Exactly solvable pieces for the SU(4) Heisenberg model on the Cairo pentagonal lattice, J = (1/3, 1)

SU(4) spins, each with four colours, sit on the infinite Cairo pentagonal lattice (the dual of the tiling 3².4.3.4). Its 2D cell has six sites (A1, A2, B1 to B4), and B2(0,−1) is B2 shifted by (0,−1) cells. Each cell's ten bonds form two symmetry classes:
class 1, J₁ = 1/3: A1–B1, A1–B2(0,−1), A1–B3, A1–B4, A2–B1(1,0), A2–B2, A2–B3, A2–B4(1,1) (making a connected net)
class 2, J₂ = 1: B1–B2, B3–B4(1,0) (making dimers)
H = Σ J Pᵢⱼ counts each bond once, and Pᵢⱼ swaps two sites' colours. Bound the ground-state energy per site, e.

Decimal bounds are rounded outwards (lower ones down, upper ones up). Gaps and percentages come from the printed numbers.

Let pₖ be the mean of ⟨P⟩ over class k. The classes have 4/3 and 1/3 bonds per site, so e = (4/9)p₁ + (1/3)p₂. An operator inequality on a small piece, averaged over its symmetry copies, constrains p₁ and p₂ in any state. Minimizing e under such constraints gives a lower bound. A piece's sites are numbered as listed. The sum C of all swaps within a set equals Σ (column − row) over the boxes of its Young diagram, which has at most four rows, and subsets' diagrams combine by the Littlewood–Richardson rule. Diagrams are given by row lengths, in the order of the C terms.

Single bonds allow −1 ≤ p₁, p₂ ≤ 1, so e ≥ −7/9, with the optimum p = (−1, −1).

Stars.
(a) On the four-arm star {A1, B1, B3, B4, B2(0,−1)}, P₁₂+P₁₃+P₁₄+P₁₅ = C(1…5) − C(2…5) has minimum −3, at [2,1³] [2,1,1] (C = −5, −2), and next −2, for example at [2,2,1] [2,2] (C = −2, 0). Its four bonds of class 1 give 4p₁ ≥ −3, which the last optimum's −4 violates.
By p₂ ≥ −1 and (a), e = (1/3)p₂ + (1/9)(4p₁) ≥ −1/3 − 1/3 = −2/3, now at p = (−3/4, −1).

Trial states give upper bounds.
A group of n sites, antisymmetrized in n colours, has P = −1 inside. Between groups of n and m sites with s colours in common, ⟨P⟩ = s/(nm).
Colour {A1, B4, B3(−1,0)} with 1,2,3, {A2, B1, B2} with 2,3,4, {B3, A1(1,0), B4(1,0)} with 1,3,4 and {A2(0,1), B1(0,1), B2(0,1)} with 1,2,4, and repeat by (1,1) and (1,−1). Then p₁ = (4 × (−1) + 12 × 2/9)/16 = −1/12 and p₂ = −1, so e ≤ −10/27 < −0.3703.
Colour {A1, A2(0,−1), B1(0,−1), B2(0,−1)} with 1,2,3,4 and {B3, B4(1,0)} with 1,2, and repeat in every cell. Then p₁ = (2 × (−1) + 6 × 1/4)/8 = −1/16 and p₂ = −1, so e ≤ −13/36 < −0.3611.
Random colours have e = 7/36, and the first state gains 61/108 on that.

Each row keeps the pieces above it, except in the last column. Gaps run from the exact fractions above to the −10/27 of the first state, relative to that gain.
pieces added | inequalities kept for these pieces (the strongest for each left side) | e ≥ | gap | e ≥ from these and single bonds
single bonds | 4 | −0.7778 | 72% | −0.7778
stars | 3 | −0.6667 | 52% | −0.6667
Of the inequalities kept in all rows together, two aren't printed above, as no bound in the table needs them.

So −0.6667 ≤ e ≤ −0.3703. The first state leaves slack 0 in p₂ ≥ −1 and 8/3 in (a). Multiplied by 1/3 and 1/9, that is 0% and 100% of the gap of 8/27. With e ≤ −10/27, the inequalities above force −0.750 ≤ p₁ ≤ −0.083; p₂ ≤ −0.111. Separable pairs have p₁ ≥ 0 and p₂ ≥ 0, so there are entangled bonds in classes 1 and 2.

With unweighted pieces alone, the bound depends on the number of colours as follows:
colours | inequalities that decide | e ≥
2 | p₁ + p₂ ≥ −1 (two-arm star); 2p₁ + p₂ ≥ −1 (three-arm star) | −1/3
3 | p₂ ≥ −1 (bond); 2p₁ + p₂ ≥ −2 (three-arm star) | −5/9
4 | p₂ ≥ −1 (bond); 4p₁ ≥ −3 (four-arm star) | −2/3
5, 6 or 8 | p₁ ≥ −1 (bond); p₂ ≥ −1 (bond) | −7/9